Choosing moments to bound the energy of an open sawtooth chain of 5 triangles in the Hubbard model

The 11 sites have one orbital each, and the 15 bonds are 1–2–3–4–5–6, 1–7, 2–7, 2–8, 3–8, 3–9, 4–9, 4–10, 5–10, 5–11 and 6–11. The Hamiltonian is H = −t Σ hᵢⱼ + U Σ nᵢ↑nᵢ↓, where hᵢⱼ = Σσ (c†ᵢσ cⱼσ + h.c.) hops along a bond. Here t = 1 and U = 8, so energies are in units of t.

E₀ is the lowest energy of this finite lattice model with 10 electrons. Which of 11 families of constraints raise a lower bound on it most cheaply?

Bounds are rounded outwards (lower ones down, upper ones up). Unless stated otherwise, gaps and percentages come from the printed numbers.

The one-electron levels are −3.027, −2.446, −1.631, −0.797, −0.201, 1 (twice), 1.265, 1.370, 1.594 and 1.872, so 10 free electrons close a shell below a gap of 1.201, at a total of −16.20. With the interaction, the best determinant found, which breaks spin symmetry with |n↑ − n↓| up to 0.93, gives E₀ ≤ −4.700, and a Lanczos vector of spin 0 over 213,444 determinants gives E₀ ≤ −6.876. Their difference, 2.176, serves as the correlation energy.

A ground state makes the matrix ⟨A†B⟩ positive semidefinite for A, B in any list of operators, and has ⟨A†(Σnᵢ − 10)⟩ = 0, so the least ⟨H⟩ under these conditions is a lower bound. The first list has 1, cᵢσ, nᵢ, nᵢ↑nᵢ↓, cᵢ↑cᵢ↓, the spins Sᵢ and their adjoints. Averaging over spin rotations and the eight permutations of the sites that preserve H leaves 152 unknown moments, and the bound is −16.116. No state has the optimal moments found. They make site 8 empty, single and double with probabilities p₀ = 0.000, p₁ = 1.000 and p₂ = 0.000, for which Cauchy–Schwarz limits √(⟨h₂₈⟩² + ⟨h₃₈⟩²) to √(8p₁)(√p₀ + √p₂) = 0.00, yet they have √(1.300² + 1.065²) = 1.68.

At site 2 the equations of motion are
  [c₂↑, H] = −c₁↑ − c₃↑ − c₇↑ − c₈↑ + 8n₂↓c₂↑,
  [n₂↓c₂↑, H] = 8n₂↓c₂↑ − (n₂↓c₁↑ − S⁻₂c₁↓ + c†₁↓c₂↑c₂↓) − (n₂↓c₃↑ − S⁻₂c₃↓ + c†₃↓c₂↑c₂↓) − (n₂↓c₇↑ − S⁻₂c₇↓ + c†₇↓c₂↑c₂↓) − (n₂↓c₈↑ − S⁻₂c₈↓ + c†₈↓c₂↑c₂↓).
They suggest some of these 11 candidates, each taken together with adjoints, spin-rotated images and i ↔ j:
- Hubbard operators: nᵢ↓cᵢ↑ on the 11 sites
- bond hops: c†ᵢσ cⱼσ′ on the 15 bonds
- bond pairs: cᵢσ cⱼσ′ on the 15 bonds
- spin-dressed electrons: Sᶻᵢcⱼ↑ + S⁻ᵢcⱼ↓ on the 15 bonds
- charge-dressed electrons: nᵢcⱼ↑ on the 15 bonds
- pair-dressed holes: c†ⱼ↓cᵢ↑cᵢ↓ on the 15 bonds
- electron triples: cᵢ↑cᵢ↓cⱼ↑ on the 15 bonds
- exchange operators: Sᵢ·Sⱼ on the 15 bonds
- distant spin dressings: Sᶻᵢcₖ↑ + S⁻ᵢcₖ↓ on the 16 pairs i, k two bonds apart
- three-site operators: the spin-½ parts of c†cc, one factor per site, on the 21 connected triples
- four-site density matrices: ρ ⪰ 0 on the 28 connected sets of four

Each round tries every candidate left. The table gives the share of the remaining gap that it closes, and in brackets the moments that it adds. Of those that close at least 2% and a third of the round's largest share, the best per added moment is kept. A row ends when its family is kept, and too large means over 3500 moments. We stop after six rounds. Figures for sets whose bounds aren't printed use unrounded values.

candidate | round 1 | round 2 | round 3 | round 4 | round 5 | round 6
Hubbard operators | 85% (58)
bond hops | 76% (279) | 29% (267) | 7% (235) | 6% (201) | 1% (176) | 1% (163)
bond pairs | 65% (135) | 8% (123) | 0% (110) | 0% (110) | <0.1% (97) | 3% (78)
spin-dressed electrons | 0% (238) | 65% (294)
charge-dressed electrons | 58% (234) | 16% (290) | 22% (466) | 29% (625)
pair-dressed holes | 50% (220) | 7% (295) | 12% (471) | 16% (632) | 25% (808)
electron triples | 0% (189) | 0% (175) | <0.1% (162) | <0.1% (162) | 1% (149) | 4% (93)
exchange operators | 0% (132) | 0% (132) | 1% (125) | 0.5% (106) | 0% (106) | 0% (106)
distant spin dressings | 0% (244) | 14% (314) | 28% (510)
three-site operators | 0.1% (1840) | 14% (2168) | 28% (2797) | too large | too large | too large
four-site density matrices | too large | too large | too large | too large | too large | too large

round | added | moments | largest block | seconds for the kept set | E₀ ≥ | gap/correlation energy
1 | Hubbard operators | 210 | 10 | 0.05 | −8.243 | 63%
2 | spin-dressed electrons | 504 | 22 | 0.2 | −7.361 | 22%
3 | distant spin dressings | 1014 | 34 | 0.9 | −7.225 | 16%
4 | charge-dressed electrons | 1639 | 46 | 4.2 | −7.124 | 11%
5 | pair-dressed holes | 2447 | 58 | 6.8 | −7.061 | 8.5%
6 | electron triples | 2540 | 58 | 8.5 | −7.053 | 8.1%

The spin-dressed electrons work together with the Hubbard operators: they raise the bound by under 0.001 in round 1, but by 0.882 in round 2. Once the Hubbard operators are in, the gain from bond hops falls from 7.063 to 0.396. Leaving one family out of the final set multiplies its gap by 4.4 (Hubbard operators), 3.8 (spin-dressed electrons), 1.66 (distant spin dressings), 1.31 (charge-dressed electrons), 1.39 (pair-dressed holes) and 1.05 (electron triples).

Here are some uncertified moments of the optima found, beside the symmetry-averaged trial state's. Spin correlations are left out where the energy needn't fix them yet.

moment | round 1 | round 2 | round 6 | trial state
⟨n₁⟩ | 0.970 | 0.949 | 0.942 | 0.950
⟨n₂⟩ | 0.800 | 0.863 | 0.880 | 0.885
⟨n₃⟩ | 0.816 | 0.841 | 0.846 | 0.833
⟨n₈⟩ | 0.967 | 0.934 | 0.929 | 0.925
⟨n₉⟩ | 0.954 | 0.928 | 0.924 | 0.914
⟨n₁↑n₁↓⟩ | 0.035 | 0.031 | 0.030 | 0.029
⟨n₂↑n₂↓⟩ | 0.045 | 0.045 | 0.046 | 0.047
⟨n₃↑n₃↓⟩ | 0.043 | 0.046 | 0.048 | 0.048
⟨n₈↑n₈↓⟩ | 0.031 | 0.035 | 0.034 | 0.035
⟨n₉↑n₉↓⟩ | 0.030 | 0.034 | 0.036 | 0.037
⟨h₁₂⟩ | 0.786 | 0.594 | 0.486 | 0.408
⟨h₁₇⟩ | 0.755 | 0.775 | 0.897 | 0.945
⟨h₂₃⟩ | 0.790 | 0.667 | 0.642 | 0.608
⟨h₂₈⟩ | 0.761 | 0.834 | 0.871 | 0.938
⟨h₃₄⟩ | 0.755 | 0.670 | 0.680 | 0.687
⟨S₁·S₂⟩ | – | −0.166 | −0.078 | −0.029
⟨S₁·S₇⟩ | – | −0.424 | −0.572 | −0.630
⟨S₂·S₃⟩ | – | −0.091 | −0.075 | −0.062
⟨S₂·S₈⟩ | – | −0.354 | −0.403 | −0.473

The mean occupations per one-electron orbital, each rounded on its own, are:

level | round 1 | round 2 | round 6 | trial state
−3.027 | 1.849 | 1.724 | 1.706 | 1.702
−2.446 | 1.795 | 1.665 | 1.648 | 1.632
−1.631 | 1.659 | 1.590 | 1.576 | 1.558
−0.797 | 1.399 | 1.476 | 1.463 | 1.451
−0.201 | 1.123 | 1.340 | 1.336 | 1.362
1.000 | 0.592 | 0.562 | 0.494 | 0.478
1.265 | 0.438 | 0.364 | 0.389 | 0.379
1.370 | 0.404 | 0.329 | 0.393 | 0.393
1.594 | 0.148 | 0.254 | 0.331 | 0.385
1.872 | 0.001 | 0.134 | 0.170 | 0.182

With the multipliers checked in interval arithmetic, the families kept give −7.053 ≤ E₀ ≤ −6.876. For other values of U, here is the bracket with the first list and Hubbard operators, and the share of it that one more family closes. Families that would need 1800 moments or more in the original model are left out.

U | −8 | −2 | 1 | 2 | 4 | 16
E₀ ≤ | −44.752 | −21.559 | −14.049 | −12.236 | −9.564 | −5.074
E₀ ≥ | −45.991 | −21.899 | −14.165 | −12.649 | −10.574 | −6.267
bond hops | 7% | 13% | 23% | 29% | 30% | 27%
bond pairs | 0% | 0% | 0% | 0% | 3% | 9%
spin-dressed electrons | 18% | 51% | 78% | 77% | 69% | 66%
charge-dressed electrons | 57% | 62% | 59% | 45% | 26% | 15%
pair-dressed holes | 23% | 24% | 11% | 7% | 6% | 7%
electron triples | 0% | 0% | 0% | 0% | 0% | 0%
exchange operators | 0% | 0% | 0% | 0% | 0% | 0%
distant spin dressings | 1% | 10% | 23% | 18% | 13% | 19%